Magnetization curves of an Ising model on the fcc lattice, with J₁, J₂, J₃ and J₄

The infinite fcc lattice consists of the integer points (x, y, z) with x + y + z even, with metric R² = x² + y² + z². Each site has a spin σ = ±1, and H = Σ J σᵢσⱼ, counting each pair once, with couplings labelled by symmetry class.

class | R² | example | pairs per site
1 | 2 | (0,0,0) to (1,1,0) | 6
2 | 4 | (0,0,0) to (2,0,0) | 3
3 | 6 | (0,0,0) to (2,1,1) | 12
4 | 8 | (0,0,0) to (2,2,0) | 6

Bound the least energy per site E₀ at each magnetization M from 0 to 1/2, for (J₁, J₂, J₃, J₄) = (8, 4, −2, 1) and (6, 1, 1, 1).

With spatial averages M = ⟨σ⟩ and C = ⟨σᵢσⱼ⟩, the energy per site is E = 6J₁C₁ + 3J₂C₂ + 12J₃C₃ + 6J₄C₄. An inequality that holds in every state of a small cluster can be averaged over all the cluster's symmetry images. That makes it a linear constraint on these moments in any configuration, periodic or not. Below, a, b, c, … are the values on a cluster's sites, in order, and brackets give the classes of their pairs. Coexisting domains of two structures attain the chord between their points (M, E). Kanamori's method proves a chord to be E₀ by writing E minus the chord as a sum of nonnegative terms.

For (8, 4, −2, 1), E = 48C₁ + 12C₂ − 24C₃ + 6C₄. A search of periodic cells suggests these structures, with moments (M, C₁, C₂, C₃, C₄):
I: σ = −1 only where 2x + z ≡ 0, 1 mod 4 (4-site cell, chalcopyrite-like order); (0, −1/3, 1/3, 1/3, −1/3); E = −22
II: σ = −1 only where x − z ≡ 0 mod 3 (3-site cell); (1/3, −1/9, 1/9, 1/3, −1/9); E = −38/3
III: σ = −1 only where 2y − z ≡ 0, 3 mod 8 (8-site cell); (1/2, 1/12, 1/3, 5/12, 0); E = −2

On the tetrahedron a (0,−1,−1), b (2,0,0), c (1,1,0), d (1,0,1) [bc, bd, cd in class 1; ab, ac, ad in 3], ⟨(b+c+d−a−1)²⟩ = 5 − 4M + 6C₁ − 6C₃ ≥ 1, as the sum is odd, so L₁ = 2 − 2M + 3C₁ − 3C₃ ≥ 0.
On the regular octahedron a (1,0,−1), b (1,−1,0), c (0,0,0), d (2,0,0), e (1,1,0), f (1,0,1) [ab, ac, ad, ae, bc, bd, bf, ce, cf, de, df, ef in 1; af, be, cd in 2], ⟨(a+b+c+d+e+f−1)²⟩ = 7 − 12M + 24C₁ + 6C₂ ≥ 1, so L₂ = 1 − 2M + 4C₁ + C₂ ≥ 0.
On a (0,0,0), b (1,1,0), c (2,2,0), d (1,0,1), e (0,1,1), f (2,1,1), g (1,2,1), k (2,0,2), l (1,1,2), m (0,2,2), add these lines, whose means follow the arrows:
  a + c + k + m − (b + d + e + f + g + l) → −2M
  bd + be + bf + bg + de + df + dl + eg + el + fg + fl + gl − (ab + ad + ae + bc + cf + cg + dk + em + fk + gm + kl + lm) → 0, in class 1
  bl + dg + ef → 3C₂
  −(af + ag + al + bk + bm + cd + ce + cl + dm + ek + fm + gk) → −12C₃
  ac + ak + am + ck + cm + km → 6C₄
Over 2¹⁰ states the least sum is −5, so L₃ = 5 − 2M + 3C₂ − 12C₃ + 6C₄ ≥ 0.
Chord I–II is exact, as E − (28M − 22) = 4L₁ + 9L₂ + L₃ ≥ 0.
On the sites of L₂, ⟨(a+b+c+d+e+f−3)²⟩ = 15 − 36M + 24C₁ + 6C₂ ≥ 1, so L₄ = 7 − 18M + 12C₁ + 3C₂ ≥ 0.
Chord II–III is exact, as E − (64M − 34) = 4L₁ + L₃ + 3L₄ ≥ 0.

So in a field, with energy E − hM, M = 0 for 0 < h < 28 and M = 1/3 for 28 < h < 64. A linear program at fixed M also bounds E₀, starting from the range that the one-site moment leaves each term alone (Fréchet's inequalities). The table gives its bound at the M of I, II and III as larger clusters are admitted, and the worst gap there, relative to the 22 by which I beats a random arrangement with the same M, which has E = 0.

M | 0 | 1/3 | 1/2 | gap
each term alone (Fréchet) | −90 | −46 | −24 | 309%
plus L on ≤ 4 sites | −58 | −74/3 | −8 | 164%
plus L on ≤ 6 sites | −34 | −50/3 | −4 | 55%
plus L on ≤ 10 sites | −22 | −38/3 | −2 | 0

For (6, 1, 1, 1), E = 36C₁ + 3C₂ + 12C₃ + 6C₄. The candidates are:
I: M = 0, E = −9
IV: σ = −1 only where 2x + z ≡ 0, 1 mod 5 (5-site cell); (1/5, −1/5, 1/5, 1/5, −1/5); E = −27/5
V: σ = −1 only at (0,0,−2), (2,1,−1), (0,0,0), (2,0,0), (4,0,0), (−3,1,0), (−1,1,0), (1,2,1), (3,2,1), (0,0,2), (2,0,2), (3,1,2), (3,3,2), (0,1,3), (0,3,3), (2,0,4), (0,1,5), with periods (0,4,0), (5,2,−1), (1,2,5) (52-site cell); (9/26, −4/39, 16/39, 7/39, 1/13); E = 2/13
VI: σ = −1 only where x + 2z ≡ 0, 3 mod 7 (7-site cell); (3/7, −1/21, 3/7, 1/3, 1/21); E = 27/7
VII: σ = −1 only where 2x + z ≡ 0 mod 4 (4-site cell, D0₂₂ order); (1/2, 0, 2/3, 1/3, 1/3); E = 8

On the regular tetrahedron a (0,0,0), b (1,1,0), c (1,0,1), d (0,1,1) [all pairs in class 1], ⟨(a+b+c+d−1)²⟩ = 5 − 8M + 12C₁ ≥ 1, so L₅ = 1 − 2M + 3C₁ ≥ 0.
On the sites of L₃, add:
  −(a + b + c + d + e + f + g + k + l + m) → −10M
  ab + ad + ae + bc + bd + be + bf + bg + cf + cg + de + df + dk + dl + eg + el + em + fg + fk + fl + gl + gm + kl + lm → 24C₁
  bl + dg + ef → 3C₂
  af + ag + al + bk + bm + cd + ce + cl + dm + ek + fm + gk → 12C₃
  ac + ak + am + ck + cm + km → 6C₄
Over 2¹⁰ states the least sum is −5, so L₆ = 5 − 10M + 24C₁ + 3C₂ + 12C₃ + 6C₄ ≥ 0.
Chord I–IV is exact, as E − (18M − 9) = 4L₅ + L₆ ≥ 0.
On the sites of L₃, add:
  −3(a + b + c + d + e + f + g + k + l + m) → −30M
  ab + ad + ae + bc + bd + be + bf + bg + cf + cg + de + df + dk + dl + eg + el + em + fg + fk + fl + gl + gm + kl + lm → 24C₁
  bl + dg + ef → 3C₂
  af + ag + al + bk + bm + cd + ce + cl + dm + ek + fm + gk → 12C₃
  ac + ak + am + ck + cm + km → 6C₄
Over 2¹⁰ states the least sum is −9, so L₇ = 3 − 10M + 8C₁ + C₂ + 4C₃ + 2C₄ ≥ 0.
Chord IV–V is exact, as E − (38M − 13) = 4L₅ + 3L₇ ≥ 0.
On the tetrahedron a (0,0,0), b (2,0,0), c (0,2,0), d (0,0,2) [ab, ac, ad in 2; bc, bd, cd in 4], ⟨(b+c+d−a−1)²⟩ = 5 − 4M − 6C₂ + 6C₄ ≥ 1, so L₈ = 2 − 2M − 3C₂ + 3C₄ ≥ 0.
On a (1,0,−1), b (0,1,−1), c (2,1,−1), d (1,2,−1), e (0,0,0), f (2,0,0), g (1,1,0), k (0,2,0), l (2,2,0), m (1,0,1), o (0,1,1), p (2,1,1), r (1,2,1), add:
  −6(a + b + c + d + e + f + k + l + m + o + p + r) − 18g → −90M
  3(ag + bg + cg + dg + eg + fg + gk + gl + gm + go + gp + gr) + ab + ac + ae + af + bd + be + bk + cd + cf + cl + dk + dl + em + eo + fm + fp + ko + kr + lp + lr + mo + mp + or + pr → 60C₁
  ad + am + bc + bo + cp + dr + ef + ek + fl + kl + mr + op → 12C₂
  ak + al + ao + ap + bf + bl + bm + br + ce + ck + cm + cr + de + df + do + dp + ep + er + fo + fr + km + kp + lm + lo → 24C₃
  ar + bp + co + dm + el + fk → 6C₄
Over 2¹³ states the least sum is −28, so L₉ = 14 − 45M + 30C₁ + 6C₂ + 12C₃ + 3C₄ ≥ 0.
Chord V–VI is not proved: E − ((674/15)M − 47/3) = (44/15)L₅ + (7/5)L₇ + (8/15)L₈ + (8/15)L₉ ≥ 0 falls 4/15 short.
On a (2,0,0), b (1,1,0), c (0,2,0), d (1,0,1), e (0,1,1), f (2,1,1), g (1,2,1), k (0,0,2), l (1,1,2), add:
  −4(a + b + c + d + e + f + g + k + l) → −36M
  ab + ad + af + bc + bd + be + bf + bg + ce + cg + de + df + dk + dl + eg + ek + el + fg + fl + gl + kl → 21C₁
  bl + dg + ef → 3C₂
  ae + ag + al + bk + cd + cf + cl + fk + gk → 9C₃
  ac + ak + ck → 3C₄
Over 2⁹ states the least sum is −12, so L₁₀ = 4 − 12M + 7C₁ + C₂ + 3C₃ + C₄ ≥ 0.
Chord VI–VII is exact, as E − (58M − 21) = (1/2)L₁ + L₅ + (1/2)L₈ + (9/2)L₁₀ ≥ 0.
So M = 0 for 0 < h < 18 and M = 1/5 for 18 < h < 38. This leaves out the structures next to an unproved chord. At M = 0 the linear program's bound, with Fréchet's inequalities always kept, drops from −9 to −11 without L₅ and −13 without L₆. No other single L matters there.

The searches whose results were kept took 2 s.